Weighted clusters for a compass-type model on a six-coordinated hexagonal net, K = (0.8, 1)

Spins 1/2 with Pauli matrices σ = (X, Y, Z) sit on an infinite six-coordinated hexagonal net. Its 3D cell has six sites (A1 to A6), and A3(0,0,−1) is A3 shifted by (0,0,−1) cells. Each cell's 18 bonds form two symmetry classes:
class 1, K₁ = 0.8: x-bonds A1–A2, A1–A6, A2–A6, A3–A4, A3–A5, A4–A5 (making triangles)
class 2, K₂ = 1: y-bonds A1–A3, A1–A3(0,0,−1), A2–A4(−1,−1,0), A2–A4(−1,−1,−1), A5–A6(0,1,0), A5–A6(0,1,1); z-bonds A1–A5(−1,−1,0), A1–A5(−1,−1,−1), A2–A3(0,−1,0), A2–A3(0,−1,−1), A4–A6, A4–A6(0,0,1) (making one-dimensional strands)
H = Σ K σᵞᵢσᵞⱼ counts each bond once. Here γ is the bond's own axis. Bound the ground-state energy per site, e.

Bounds are rounded outwards (lower ones down, upper ones up). Gaps and percentages come from the printed numbers.

Let k₁, k₂ be the means of ⟨σᵞσᵞ⟩ over each class. Then e = 0.8 k₁ + 2k₂. A symmetry that permutes the bonds' axes permutes X, Y and Z with them, by a rotation that includes time reversal if the permutation is odd. A site's half of its bonds splits by axis into anticommuting sums, with norms (0.8, 1, 1) at A1. Their squares add, so e ≥ −√(0.8² + 1² + 1²) ≥ −1.6249.

Any state bounds e from above. These repeat a unit along the given cell vectors, perhaps with commuting or disjoint gates on top, so that interval arithmetic can evaluate them on the infinite lattice.
optimized unit | repeated by | e ≤
six unentangled spins | (1,0,0) (0,1,0) (0,0,1) | −1 + 10⁻⁶
six spins with 18 commuting gates exp(−iθSᶻSᶻ), one a bond, in local axes | (1,0,0) (0,1,0) (0,0,1) | −1.1804
one 16-site and one 2-site cluster | (1,1,−2) (1,0,0) (0,1,1) | −1.1018
one 12-site cluster joined by one 4-site, two 3-site and one 2-site gate | (1,0,0) (0,1,0) (0,0,2) | −1.1589

For Anderson's cluster bound, spread one cell's total couplings, 4.8 for k₁ and 12 for k₂, over the matching terms in a cluster, to make an operator W. Averaged over its symmetry copies, ⟨W⟩ = 6e in the ground state, so e ≥ λ/6 for its lowest eigenvalue λ. The weights can be tuned, and other terms added with weights that cancel over equivalent places, since neither changes that average. These are five of 36 clusters tried with tuned weights, each the best trade-off of bound and simplicity in its size range, except IV, picked as a weaker contrast:
I, a class-2 square with two of its 16 neighbours: A1, A3, A2(0,1,0), A3(0,0,−1), A6(0,1,0), A1(0,1,0)
II, a class-2 square with four of its 16 neighbours: A1, A3, A2(0,1,0), A3(0,0,−1), A4, A5, A4(0,0,−1), A5(0,0,−1)
III, A1 with its six neighbours and four further sites: A1, A2, A6, A3, A3(0,0,−1), A5(−1,−1,0), A5(−1,−1,−1), A2(0,1,0), A6(−1,0,0), A1(0,0,1), A1(0,0,−1)
IV, a class-1 bond with five of its nine neighbours and four further sites: A1, A2, A6, A4(−1,−1,0), A5(−1,−1,0), A4(−1,−1,−1), A5(−1,−1,−1), A1(0,0,1), A1(0,0,−1), A2(0,0,1), A2(0,0,−1)
V, A1 with its six neighbours and six further sites: A1, A2, A6, A3, A3(0,0,−1), A5(−1,−1,0), A5(−1,−1,−1), A2(0,1,0), A6(−1,0,0), A1(0,0,1), A1(0,0,−1), A4(−1,0,0), A4(−1,0,−1)

The table has certified lower bounds on e, with the number of free weights in brackets. The gap is from a row's best bound to the best trial state's energy, relative to that energy's magnitude, 1.1804.
cluster | sites | bonds by class | equal weights | tuned weights | added pair terms | added four-site terms | gap | seconds
I | 6 | 3+4 | −1.6809 | −1.6090 (3) | −1.6056 (13) | −1.6056 (19) | 36% | 0.3
II | 8 | 6+4 | −1.6809 | −1.4995 (1) | −1.4995 (10) | −1.4995 (67) | 27% | 0.6
III | 11 | 3+12 | −1.5230 | −1.3733 (3) | −1.2975 (23) | not run | 9.9% | 5
IV | 11 | 7+8 | −2.0668 | −2.0492 (4) | −1.4405 (26) | not run | 22% | 5
V | 13 | 3+16 | −1.4800 | −1.3614 (4) | −1.2939 (38)* | not run | 9.6% | 67
A * marks a search that stopped early. On V, tuned weights close 40% of the gap from −1.4800 and added pair terms 23%.

Number the sites of V from 1 to 13. Each row's terms share its weight evenly.
for | terms | equal weight | mean in a ground state of that W | tuned weight
k₁ | 1–2, 1–3 | 3.2 | 0.000 | 3.96
k₁ | 2–3 | 1.6 | −1.000 | 0.84
k₂ | 1–4, 1–5, 1–6, 1–7 | 3 | −0.629 | 6.71
k₂ | 4–8, 5–8, 6–9, 7–9 | 3 | −0.496 | 2.86
k₂ | 4–10, 5–11, 6–10, 7–11 | 3 | −0.670 | 0.75
k₂ | 8–12, 8–13, 9–12, 9–13 | 3 | −0.631 | 1.68
Equal weights let k₁ be −1.000 on 2–3 but 0.000 on the equivalent 1–2. Tuning gives these two terms the weights 0.84 and 2.0, and both means become −0.262 in a mixture of the tuned W's lowest states. With these rounded weights, interval Cholesky factorization proves W ≥ −8.1702, so e ≥ −1.3617. The table's −1.3614 comes from a separate certificate, with the weights tuned to seven decimals.

That optimum still tells apart operators that the lattice makes equivalent. Added terms equalize the set below, the best of up to four tried, using three of the 34 further free weights.
added terms | mean beforehand | weight
Y₁Y₁₀, Y₁Y₁₁, Z₁Z₁₀, Z₁Z₁₁ | 0.414 | −1.996
Y₄Y₅, Z₆Z₇ | 0.710 | 2.151
Y₆Y₇, Z₄Z₅ | 0.555 | −0.241
Y₁₂Y₁₃, Z₁₂Z₁₃ | 0.542 | 0.086
The six earlier weights are now 4.227, 0.573, 11.092, 0.676, −0.196, 0.428. With this rounding, W ≥ −7.7759, so e ≥ −1.2960, a gain of 0.0657. The table's −1.2939 comes from a separate certificate, with all 38 free weights tuned to seven decimals.

The best lower bound is the table's entry for V with added pair terms, whose certificate isn't printed. So −1.2939 ≤ e ≤ −1.1804, which is 0.1804 to 0.2939 below the unentangled state's −1. Diagonalizing 12 sites with periods (1,0,0) (0,1,0) (0,0,2) gives an uncertified −1.2701.
uncertified mean | optimum of cluster V | best trial state | difference × coefficient in e
k₁ | −0.2057 | −0.1357 | 0.0560
k₂ | −0.5644 | −0.5359 | 0.0570
The last column adds up to 0.1130, which differs from cluster V's gap of 0.1135 as its optimum's means are only approximate.

Retuning cluster III, without added terms, at other values of K₁ gives these bounds, beside its uncertified means:
K₁ | e ≥ | k₁ | k₂
0.2 | −1.2568 | −0.13 | −0.62
0.4 | −1.2879 | −0.18 | −0.61
0.6 | −1.3278 | −0.22 | −0.60
1 | −1.4227 | −0.26 | −0.58
1.2 | −1.4751 | −0.27 | −0.58
1.6 | −1.5860 | −0.29 | −0.56
Used as a trial state at another K₁, the original ground state has energy e + (k₁)(K₁ − 0.8), which can't be below that row's bound. Since e ≤ −1.1804, K₁ = 1.6 gives k₁ ≥ (−1.5860 + 1.1804)/0.8 ≥ −0.507 and K₁ = 0.2 gives k₁ ≤ (−1.2568 + 1.1804)/(−0.6) ≤ 0.128.